Band bottom of a face-centred cubic array of quantum dots with space group F4̄3m

A particle in the infinite continuum has H = −∇²/(4π²) + V. The cell is spanned by perpendicular vectors of length 1, with extra translations (0, 1/2, 1/2), (1/2, 0, 1/2) and (1/2, 1/2, 0). With centres in fractional coordinates, V = −0.8 in a ball of radius 0.19 centred at (1/4, 1/4, 3/4); V = −0.4 in a ball of radius 0.14 centred at (0, 0, 0); and V = 0 elsewhere. Bound its least energy E₀.

Bounds are rounded outwards (lower ones down, upper ones up), and each term in a sum's upper bound is rounded up. Percentage widths come from the printed numbers.

The balls fill f = 4×(4π/3)×0.19³ ≈ 0.11492 and 4×(4π/3)×0.14³ ≈ 0.04598 of the cell. So ⟨V⟩ ≈ −0.11033, its variance is σ² ≈ 0.06873, and −0.8 ≤ E₀ ≤ −0.1103. Wave vectors are listed in the reciprocal basis, so exp(2πi G·r) is periodic for integers G = (h, j, l) that are all even or all odd, and |G|² = h² + j² + l². The ground state is periodic, and every wave but the constant has kinetic energy t = |G|² ≥ 3. Temple's bound is ⟨V⟩ − σ²/(3 − 0.8 − ⟨V⟩) ≥ −0.1401. Capping all those t at 3 lowers H to 3 + V minus 3 times the projector on the constant. So E is a lower bound if 3 + V − E is positive, with harmonic mean at least 3. At E = −0.1382 that mean is 1/(0.11492/2.3382 + 0.04598/2.7382 + 0.8391/3.1382) ≈ 3.00009.

The Fourier coefficients are V(G) = Σ V f F S, where F = 3(sin x − x cos x)/x³ at x = 2π|G| × radius, and S is the mean of exp(−2πi G·r) over the centres. Let w sum |V(G)|² over a set of equivalent G, so that by Parseval the w total σ². Off the constant, H ≥ t − 0.8, so by the Schur complement any E below 2.2 with Σ w/(t − 0.8 − E) ≤ ⟨V⟩ − E is a lower bound. Try E = −0.1278, with F and w calculated from unrounded values:

G | count | t | x | F | S | w | w/(t − 0.6722) ≤
(1, 1, 1) | 8 | 3 | 2.07, 1.52 | 0.633, 0.786 | −i, 1 | 0.02875 | 0.01236
(2, 0, 0) | 6 | 4 | 2.39, 1.76 | 0.535, 0.723 | −1, 1 | 0.007711 | 0.00232
(2, 2, 0) | 12 | 8 | 3.38, 2.49 | 0.238, 0.503 | 1, 1 | 0.01162 | 0.00159
(3, 1, 1) | 24 | 11 | 3.96, 2.92 | 0.096, 0.370 | i, 1 | 0.00297 | 0.00029
(2, 2, 2) | 8 | 12 | 4.14, 3.05 | 0.060, 0.332 | −1, 1 | 2.61×10⁻⁶ | 0.00001
(4, 0, 0) | 6 | 16 | 4.78, 3.52 | −0.036, 0.200 | 1, 1 | 9.11×10⁻⁷ | 0.00001
(3, 3, 1) | 24 | 19 | 5.20, 3.83 | −0.071, 0.123 | −i, 1 | 0.00115 | 0.00007
(4, 2, 0) | 24 | 20 | 5.34, 3.93 | −0.078, 0.101 | −1, 1 | 0.00194 | 0.00011

The remaining 0.0146, or 21% of σ², has t ≥ 24 and adds at most 0.00063. The total, 0.01739, is under ⟨V⟩ − E ≥ 0.01747, so E₀ ≥ −0.1278, which beats −0.1382.

Now keep all waves below t = Λ, and write [g] for a function's matrix in them. Schur's bound subtracts ([V²] − [V]²)/(Λ − 0.8 − E) from [V]. Capping the kinetic energy at Λ replaces [V] by [1/(Λ + V − E)]⁻¹ − Λ + E, since a positive g is at least [1/g]⁻¹. Either way, E is a lower bound if t plus that matrix has no eigenvalue below E.

waves | Λ | Ritz (upper) | Schur | capped | width/(⟨V⟩ − E₀) | time
1 | 3 | −0.110 | −0.140 | −0.139 | 188% | 3 ms
15 | 8 | −0.1231 | −0.1285 | −0.1282 | 33% | 5 ms
59 | 16 | −0.1253 | −0.1267 | −0.1267 | 9.1% | 11 ms
169 | 32 | −0.12564 | −0.12608 | −0.12608 | 2.9% | 90 ms
411 | 56 | −0.12571 | −0.12592 | −0.12591 | 1.3% | 0.9 s
965 | 99 | −0.125753 | −0.125839 | −0.125839 | 0.56% | 9.0 s

So −0.125839 ≤ E₀ ≤ −0.125753. The table's percentages take ⟨V⟩ − E₀ as 0.015423. From 169 waves on, the width falls about as Λ^−1.4. The Ritz state has kinetic energy 0.017, and 16% and 4.7% of its weight in the two sets of balls, which fill 11% and 4.6%.

Second-order perturbation theory has Σw/t ≈ 0.00958 + 0.00193 + 0.00145 + 0.00027 + 2×10⁻⁷ + 6×10⁻⁸ + 0.00006 + 0.00010, plus at most 0.00061. Its energy, in [−0.1244, −0.1237], is provably too high.

At other strengths:

V scaled by | ⟨V⟩ | capped, one wave | E₀ from 411 waves
−1 | 0.1103 | 0.0910 | [0.09810, 0.09825]
0.25 | −0.0276 | −0.0291 | [−0.02847, −0.02845]
1 | −0.1103 | −0.1382 | [−0.12591, −0.12571]
4 | −0.4413 | −1.1945 | [−0.8149, −0.8099]